Anticommuting sets for the cluster model in a field on an infinite strip of fused hexagons

Each site has a spin ½ with Pauli matrices X, Y, Z, and a string is a product of these. H is the sum of h over all shifts of the site numbers by multiples of 4. Enclose the ground-state energy per cell, e₀, for
  (a) h = −2Z₃X₅Z₆Z₇ − 4Z₄Z₅X₆Z₈ − Z₁X₃Z₅ − 2Z₂X₄Z₆ − 3Y₁ − 3Y₂ − Y₃ − Y₄
  (b) h = −2Z₃X₅Z₆Z₇ − 2Z₄Z₅X₆Z₈ − 4Z₁X₃Z₅ − 4Z₂X₄Z₆ − 3Y₁ − 3Y₂ − 3Y₃ − 3Y₄
  (c) h = −Z₃X₅Z₆Z₇ − Z₄Z₅X₆Z₈ − Z₁X₃Z₅ − Z₂X₄Z₆ − 2Y₁ − 2Y₂ − Y₃ − Y₄

Bounds are rounded outwards (lower ones down, upper ones up). Percentages come from the rounded numbers as printed.

(a) Giving each term its own lowest eigenvalue, e₀ ≥ −17. After averaging the state over shifts, a string and its shifts have the same mean. These terms anticommute:
  Z₃X₅Z₆Z₇ with Y₃, Y₅, Y₆, Y₇
  Z₄Z₅X₆Z₈ with Y₄, Y₅, Y₆, Y₈
  Z₁X₃Z₅ with Y₁, Y₃, Y₅
  Z₂X₄Z₆ with Y₂, Y₄, Y₆
A sum Σ aP of mutually anticommuting strings squares to Σ a², so it is at least −√(Σ a²). Splitting the terms into such groups,
  −Y₃ − Z₁X₃Z₅ ≥ −√(1 + 1) = −√2
  −Y₄ − 2Z₂X₄Z₆ ≥ −√(1 + 4) = −√5
  −3Y₅ − 2Z₃X₅Z₆Z₇ ≥ −√(9 + 4) = −√13
  −3Y₆ − 4Z₄Z₅X₆Z₈ ≥ −√(9 + 16) = −5
and e₀ ≥ −5 − √2 − √5 − √13 ≥ −12.2559.

Putting a = ⟨P⟩ gives Σ⟨P⟩² ≤ 1 on any such set. These inequalities can be added with weights, even where the sets overlap. The weighted sets
  2 × {Z₁X₃Z₅, Y₁}
  4 × {Z₂X₄Z₆, Y₂}
  2 × {Z₃X₅Z₆Z₇, Y₃}
  2 × {Z₃X₅Z₆Z₇, Y₅}
  2 × {Z₄Z₅X₆Z₈, Y₄}
  3 × {Z₄Z₅X₆Z₈, Y₅}
  3 × {Z₄Z₅X₆Z₈, Y₆}
add up to 4⟨Z₃X₅Z₆Z₇⟩² + 8⟨Z₄Z₅X₆Z₈⟩² + 2⟨Z₁X₃Z₅⟩² + 4⟨Z₂X₄Z₆⟩² + 7⟨Y₁⟩² + 7⟨Y₂⟩² + 2⟨Y₃⟩² + 2⟨Y₄⟩² ≤ 18. By Cauchy–Schwarz, with each squared coupling divided by its coefficient in that sum,
  ⟨h⟩² ≤ 18·(4/4 + 16/8 + 1/2 + 4/4 + 9/7 + 9/7 + 1/2 + 1/2) = 1017/7,
so e₀ ≥ −12.0535.

For an upper bound, start from the uniform mixture with Z₁X₃Z₅ = Z₂X₄Z₆ = Z₃X₅Z₆Z₇ = Z₄Z₅X₆Z₈ = 1, repeated every four sites. With c = cos θ and s = sin θ, U = exp(iθG/2) has U†PU = cP + i·sPG if P anticommutes with G. Apply U, with all its repeats, in turn for
  G = Z₄X₅X₆Z₈, c₁ = 12/13, s₁ = 5/13
  G = Z₄Z₅Z₆Z₈, c₂ = 24/25, s₂ = −7/25
Only products of the fixed strings have nonzero means in the starting state, so ⟨Z₃X₅Z₆Z₇⟩ = ⟨Z₄Z₅X₆Z₈⟩ = c₁c₂ = 288/325, ⟨Z₁X₃Z₅⟩ = c₁² = 144/169, ⟨Z₂X₄Z₆⟩ = c₂² = 576/625, ⟨Y₁⟩ = s₁c₂ = 24/65, ⟨Y₂⟩ = −c₁s₂ = 84/325, ⟨Y₃⟩ = ⟨Y₄⟩ = 0. This gives ⟨h⟩ = −2·(288/325) − 4·(288/325) − 144/169 − 2·(576/625) − 3·(24/65) − 3·(84/325) ≤ −9.8952.

Hence −12.0535 ≤ e₀ ≤ −9.8952, a gap of 22% of the trial energy's depth below the spectrum's mean (at 0). A ring of 12 sites gives −10.290 (uncertified).

(b) Term by term, e₀ ≥ −24. Grouping the terms,
  −3Y₁ − 4Z₁X₃Z₅ ≥ −√(9 + 16) = −5
  −3Y₂ − 4Z₂X₄Z₆ ≥ −√(9 + 16) = −5
  −3Y₃ − 2Z₃X₅Z₆Z₇ ≥ −√(9 + 4) = −√13
  −3Y₄ − 2Z₄Z₅X₆Z₈ ≥ −√(9 + 4) = −√13
and e₀ ≥ −10 − 2√13 ≥ −17.2112.

The weighted sets
  3 × {Z₁X₃Z₅, Y₁}
  1 × {Z₁X₃Z₅, Y₃}
  3 × {Z₂X₄Z₆, Y₂}
  1 × {Z₂X₄Z₆, Y₄}
  2 × {Z₃X₅Z₆Z₇, Y₃}
  2 × {Z₄Z₅X₆Z₈, Y₄}
add up to 2⟨Z₃X₅Z₆Z₇⟩² + 2⟨Z₄Z₅X₆Z₈⟩² + 4⟨Z₁X₃Z₅⟩² + 4⟨Z₂X₄Z₆⟩² + 3⟨Y₁⟩² + 3⟨Y₂⟩² + 3⟨Y₃⟩² + 3⟨Y₄⟩² ≤ 12. By Cauchy–Schwarz,
  ⟨h⟩² ≤ 12·(4/2 + 4/2 + 16/4 + 16/4 + 9/3 + 9/3 + 9/3 + 9/3) = 288,
so e₀ ≥ −12√2 ≥ −16.9706.

For an upper bound, start from the state with Y₁ = Y₂ = Y₃ = Y₄ = 1, repeated every four sites. Apply U, with all its repeats, in turn for
  G = Z₂Z₄Z₆, c₁ = 12/13, s₁ = 5/13
  G = Z₁Z₃Z₅, c₂ = 12/13, s₂ = 5/13
Then ⟨Z₃X₅Z₆Z₇⟩ = ⟨Z₄Z₅X₆Z₈⟩ = 0, ⟨Z₁X₃Z₅⟩ = s₂ = 5/13, ⟨Z₂X₄Z₆⟩ = s₁ = 5/13, ⟨Y₁⟩ = c₂² = 144/169, ⟨Y₂⟩ = c₁² = 144/169, ⟨Y₃⟩ = c₂ = 12/13, ⟨Y₄⟩ = c₁ = 12/13. This gives ⟨h⟩ = −4·(5/13) − 4·(5/13) − 3·(144/169) − 3·(144/169) − 3·(12/13) − 3·(12/13) = −2320/169 ≤ −13.7278.

Hence −16.9706 ≤ e₀ ≤ −13.7278, a gap of 24% of the trial energy's depth below the spectrum's mean (at 0). A ring of 12 sites gives −14.338.

(c) Term by term, e₀ ≥ −10. Grouping the terms,
  −2Y₁ − Z₁X₃Z₅ ≥ −√(4 + 1) = −√5
  −2Y₂ − Z₂X₄Z₆ ≥ −√(4 + 1) = −√5
  −Y₃ − Z₃X₅Z₆Z₇ ≥ −√(1 + 1) = −√2
  −Y₄ − Z₄Z₅X₆Z₈ ≥ −√(1 + 1) = −√2
and e₀ ≥ −2√2 − 2√5 ≥ −7.3006.

The weighted sets
  3 × {Z₁X₃Z₅, Y₁}
  3 × {Z₂X₄Z₆, Y₂}
  2 × {Z₃X₅Z₆Z₇, Y₃}
  1 × {Z₃X₅Z₆Z₇, Y₅}
  2 × {Z₄Z₅X₆Z₈, Y₄}
  1 × {Z₄Z₅X₆Z₈, Y₆}
add up to 3⟨Z₃X₅Z₆Z₇⟩² + 3⟨Z₄Z₅X₆Z₈⟩² + 3⟨Z₁X₃Z₅⟩² + 3⟨Z₂X₄Z₆⟩² + 4⟨Y₁⟩² + 4⟨Y₂⟩² + 2⟨Y₃⟩² + 2⟨Y₄⟩² ≤ 12. By Cauchy–Schwarz,
  ⟨h⟩² ≤ 12·(1/3 + 1/3 + 1/3 + 1/3 + 4/4 + 4/4 + 1/2 + 1/2) = 52,
so e₀ ≥ −2√13 ≥ −7.2112.

For an upper bound, start from the state with Y₁ = Y₂ = Y₃ = Y₄ = 1, repeated every four sites. Apply U, with all its repeats, in turn for
  G = Z₂Z₄Z₆, c₁ = 40/41, s₁ = 9/41
  G = Z₁Z₃Z₅, c₂ = 40/41, s₂ = 9/41
  G = Z₄Z₅Z₆Z₈, c₃ = 40/41, s₃ = 9/41
Then ⟨Z₃X₅Z₆Z₇⟩ = 0, ⟨Z₄Z₅X₆Z₈⟩ = c₁²s₃ = 14400/68921, ⟨Z₁X₃Z₅⟩ = s₂ = 9/41, ⟨Z₂X₄Z₆⟩ = s₁c₃² = 14400/68921, ⟨Y₁⟩ = c₂²c₃ = 64000/68921, ⟨Y₂⟩ = c₁²c₃ = 64000/68921, ⟨Y₃⟩ = c₂ = 40/41, ⟨Y₄⟩ = c₁c₃² = 64000/68921. This gives ⟨h⟩ = −14400/68921 − 9/41 − 14400/68921 − 2·(64000/68921) − 2·(64000/68921) − 40/41 − 64000/68921 ≤ −6.2559.

Hence −7.2112 ≤ e₀ ≤ −6.2559, a gap of 15% of the trial energy's depth below the spectrum's mean (at 0). A ring of 12 sites gives −6.383.